Sharing the kinetic energy among the terms of the potential −4/r + 0.25r^(3/2) + r³ + r⁶

In the continuum in three dimensions, H = −∇² + V(r) (ħ = 1, mass ½), with V(r) = −4/r + 0.25r^(3/2) + r³ + r⁶. Bound the lowest level E for ℓ = 0, ℓ = 2 and ℓ = 4 by splitting H into four one-term problems. Errors, in brackets, are relative to the kinetic energy.

Bounds are rounded outwards (lower ones down, upper ones up), and the scaled levels ε are rounded down. Errors come from the printed numbers.

Give each term a share x of T = −∇². The lowest level of a sum is at least the sum of the lowest levels, which by scaling are 16ε/x for −4/r, 0.25^(4/7) x^(3/7) ε for 0.25r^(3/2), x^(3/5) ε for r³ and x^(3/4) ε for r⁶. Each ε is the level for coefficients of unit size. It depends on λ, where the centrifugal term is (λ² − ¼)/r². For −1/r, ε = −1/(1 + 2λ)². Validated node counts bound ε from below in the other cases. The best shares make ⟨T⟩ equal in the pieces' own ground states. Next, λ²/r² can have its own shares y, so that a piece's kinetic part is proportional to x(−d²/dr² − 1/(4r²)) + yλ²/r², and its own λ is λ√(y/x). The best y make the pieces agree on ⟨1/r²⟩ too. Moments are uncertified, as is a piece's slack, which is its energy in the true state minus its lowest level. Errors are measured from the middle of the true level's interval.

For ℓ = 0, λ = 0.5, and the true level has −2.8540 < E < −2.8539, ⟨T⟩ ≈ 6.38 and ⟨1/r²⟩ ≈ 11.4. With ε = −0.25, 2.70809, 3.45056 and 4.33859, equal shares give −16.000 + 0.677 + 1.502 + 1.534, or E ≥ −12.29 (148%), and ⟨T⟩ ≈ 64.0, 1.16, 3.60 and 4.60. Shares 0.822, 0.0144, 0.0723 and 0.0913 give −4.866 + 0.199 + 0.713 + 0.721, or E ≥ −3.24 (6.1%), with ⟨T⟩ ≈ 5.92, 5.93, 5.92 and 5.92, and ⟨1/r²⟩ ≈ 11.8, 8.20, 7.46 and 6.73. With both kinds of share:
term | x | y | own λ | ε | level | ⟨1/r²⟩ | share of slack
−4/r | 0.7 | 0.92389 | 0.57442 | −0.216566 | −4.950 | 11.5 | 47%
0.25r^(3/2) | 0.02 | 0.00731 | 0.30228 | 2.38781 | 0.202 | 11.5 | 1%
r³ | 0.11 | 0.0315 | 0.26756 | 2.85282 | 0.759 | 11.4 | 12%
r⁶ | 0.17 | 0.0373 | 0.23421 | 3.38881 | 0.897 | 11.5 | 40%
This sums to E ≥ −3.10 (3.9%), so y removes 36% of the error. The radial function exp(−½(r/b)²) has ⟨H⟩ ≈ 1.5/b² − 4.51352/b + 0.319614b^(3/2) + 2.25676b³ + 13.125b⁶. At b = 0.515 that is 5.656 − 8.764 + 0.118 + 0.308 + 0.245, so E ≤ −2.43 (6.6%). The radial function exp(−½(r/b)^1.4) has ⟨H⟩ ≈ 0.716131/b² − 3.31531/b + 0.575007b^(3/2) + 8.12662b³ + 237.017b⁶. At b = 0.333 that is 6.4581 − 9.9559 + 0.1105 + 0.3001 + 0.3232, so E ≤ −2.764 (1.4%).

For ℓ = 2, λ = 2.5, and the true level has 10.9154 < E < 10.9155, ⟨T⟩ ≈ 11.3 and ⟨1/r²⟩ ≈ 1.24. With ε = −1/36, 5.70515, 9.14901 and 13.3541, equal shares give −1.78 + 1.43 + 3.98 + 4.72, or E ≥ 8.3 (23%), and ⟨T⟩ ≈ 7.11, 2.45, 9.56 and 14.2. Shares 0.198, 0.0172, 0.165 and 0.6198 give −2.245 + 0.453 + 3.104 + 9.328, or E ≥ 10.64 (2.4%), with ⟨T⟩ ≈ 11.3, 11.3, 11.3 and 11.3, and ⟨1/r²⟩ ≈ 1.51, 1.31, 1.25 and 1.18. With both kinds of share:
term | x | y | own λ | ε | level | ⟨1/r²⟩
−4/r | 0.05 | 0.252 | 5.6125 | −0.00669121 | −2.1412 | 1.25
0.25r^(3/2) | 0.013 | 0.019 | 3.0224 | 6.44005 | 0.4535 | 1.25
r³ | 0.16 | 0.166 | 2.5464 | 9.2907 | 3.0940 | 1.25
r⁶ | 0.777 | 0.563 | 2.1281 | 11.4542 | 9.4794 | 1.25
This sums to E ≥ 10.885 (0.27%), so y removes 89% of the error. The radial function r² exp(−½(r/b)^2.4) has ⟨H⟩ ≈ 5.17802/b² − 2.86722/b + 0.46921b^(3/2) + 4.00426b³ + 24.6954b⁶. At b = 0.677 that is 11.2976 − 4.2352 + 0.2614 + 1.2425 + 2.3777, so E ≤ 10.944 (0.25%).

For ℓ = 4, λ = 4.5, and the true level has 24.0927 < E < 24.0928, ⟨T⟩ ≈ 20.2 and ⟨1/r²⟩ ≈ 0.779. With ε = −0.01, 8.45069, 15.5358 and 25.0415, equal shares give −0.64 + 2.11 + 6.76 + 8.85, or E ≥ 17.0 (35%), and ⟨T⟩ ≈ 2.56, 3.62, 16.2 and 26.6. Shares 0.0891, 0.0124, 0.145 and 0.7535 give −1.796 + 0.583 + 4.877 + 20.252, or E ≥ 23.91 (0.90%), with ⟨T⟩ ≈ 20.2, 20.2, 20.2 and 20.2, and ⟨1/r²⟩ ≈ 0.896, 0.823, 0.800 and 0.765. With both kinds of share:
term | x | y | own λ | ε | level | ⟨1/r²⟩
−4/r | 0.017 | 0.105 | 11.184 | −0.00183141 | −1.7237 | 0.776
0.25r^(3/2) | 0.0078 | 0.0138 | 5.9856 | 10.3942 | 0.5880 | 0.780
r³ | 0.12 | 0.153 | 5.0812 | 17.4872 | 4.9004 | 0.779
r⁶ | 0.8552 | 0.7282 | 4.1524 | 22.8445 | 20.3157 | 0.780
This sums to E ≥ 24.080 (0.063%), so y removes 93% of the error. The radial function r⁴ exp(−½(r/b)^2.6) has ⟨H⟩ ≈ 10.29537/b² − 2.45759/b + 0.558356b^(3/2) + 5.38827b³ + 38.1914b⁶. At b = 0.715 that is 20.1386 − 3.4372 + 0.3376 + 1.9696 + 5.1027, so E ≤ 24.112 (0.095%).